An image state outside a metal in a parallel magnetic field

The image charge is 1, so v = 0.25/z. In atomic units H = −½ d²/dz² + V on the continuum z > 0, with a hard wall at 0 and V = −v + 0.0008z², for B = 0.04 and an orbit centred on the wall. Enclose E, the second level.

Bounds are rounded outwards (lower ones down, upper ones up), and coefficients so as to lower each tangent and raise the parabola. Gaps and percentages come from the printed numbers.

Since V ≥ −0.25/z, the Coulomb level with one node, n = 2, gives E ≥ −0.25²/(2·2²) = −1/128. V is convex in 1/z, so it lies above its tangent at z = 6.4, 0.0983 − 0.6695/z. Hence E ≥ 0.0983 − 0.6695²/(2·2²) ≥ 0.0422. V is concave in z², so it lies below the parabola −0.04166 + 0.0009715z² that touches at z = 9. Its frequency is ω = √0.001943, so E ≤ −0.04166 + 3.5ω ≤ 0.11262.

Some values, each from the unrounded v:
z | V | tangent | parabola
0.2 | −1.25 | −3.25 | −0.0416
0.8 | −0.312 | −0.739 | −0.0410
2 | −0.122 | −0.236 | −0.0378
4 | −0.0497 | −0.0691 | −0.0261
6 | −0.0129 | −0.0133 | −0.00669
8 | 0.0200 | 0.0146 | 0.0205
10 | 0.0550 | 0.0314 | 0.0555
20 | 0.308 | 0.0648 | 0.347
40 | 1.27 | 0.0816 | 1.51

Temple's E ≥ ⟨H⟩ − variance/(ρ − ⟨H⟩) needs a floor ρ under all but two levels. The tangent at z = 8.2, with n = 3, gives 0.1613 − 1.133²/(2·3²) ≥ 0.0899. Counting nodes in a staircase below V gives ρ = 0.1731.

Lehmann's and Ritz's bounds from z (1 + (α − 0.25)z)exp(−αz), with a geometric sequence of α chosen afresh in each row. The moments (uncertified) are Ritz's, and the variance is that of the mixture with the highest Temple bound. Gaps are relative to the last ⟨v⟩.
functions | first α | ratio | ⟨z⟩ | ⟨v⟩ | variance | lower | upper | gap/⟨v⟩ | seconds, given the α
2 | 0.39 | 1.2 | 8.27 | 0.0592 | 0.0018 | 0.073 | 0.098 | 0.46 | 0.02
3 | 0.46 | 1.2 | 8.17 | 0.0536 | 5.5e-4 | 0.0854 | 0.0923 | 0.13 | 0.03
4 | 0.5 | 1.2 | 7.99 | 0.0538 | 2.8e-4 | 0.0876 | 0.0910 | 0.063 | 0.03
6 | 0.3 | 1.2 | 7.81 | 0.0539 | 8.1e-5 | 0.08891 | 0.08949 | 0.011 | 0.04
9 | 0.5 | 1.2 | 7.78 | 0.0540 | 4.9e-6 | 0.089285 | 0.089333 | 8.9e-4 | 0.06
13 | 0.2 | 1.2 | 7.78 | 0.0540 | 6.9e-7 | 0.0893210 | 0.0893251 | 7.6e-5 | 0.08
18 | 0.1 | 1.2 | 7.78 | 0.0540 | 5.1e-8 | 0.08932408 | 0.08932465 | 1.1e-5 | 0.1

So 0.08932408 ≤ E ≤ 0.08932465. Half of the variance comes from z < 8.2 with two functions, and from z < 12 with 18. Relative to ⟨v⟩, the earlier lower bounds fall short of the best upper one by 180% (Coulomb) and 87% (tangent).

Varying B:
B | tangent | parabola | lower | upper
0.014 | 0.00467 | 0.03254 | 0.017820 | 0.017821
0.028 | 0.0241 | 0.07507 | 0.055079 | 0.055084
0.04 | 0.0422 | 0.11262 | 0.089324 | 0.089325
0.056 | 0.0677 | 0.1639 | 0.136650 | 0.136656
0.112 | 0.1625 | 0.3468 | 0.309514 | 0.309542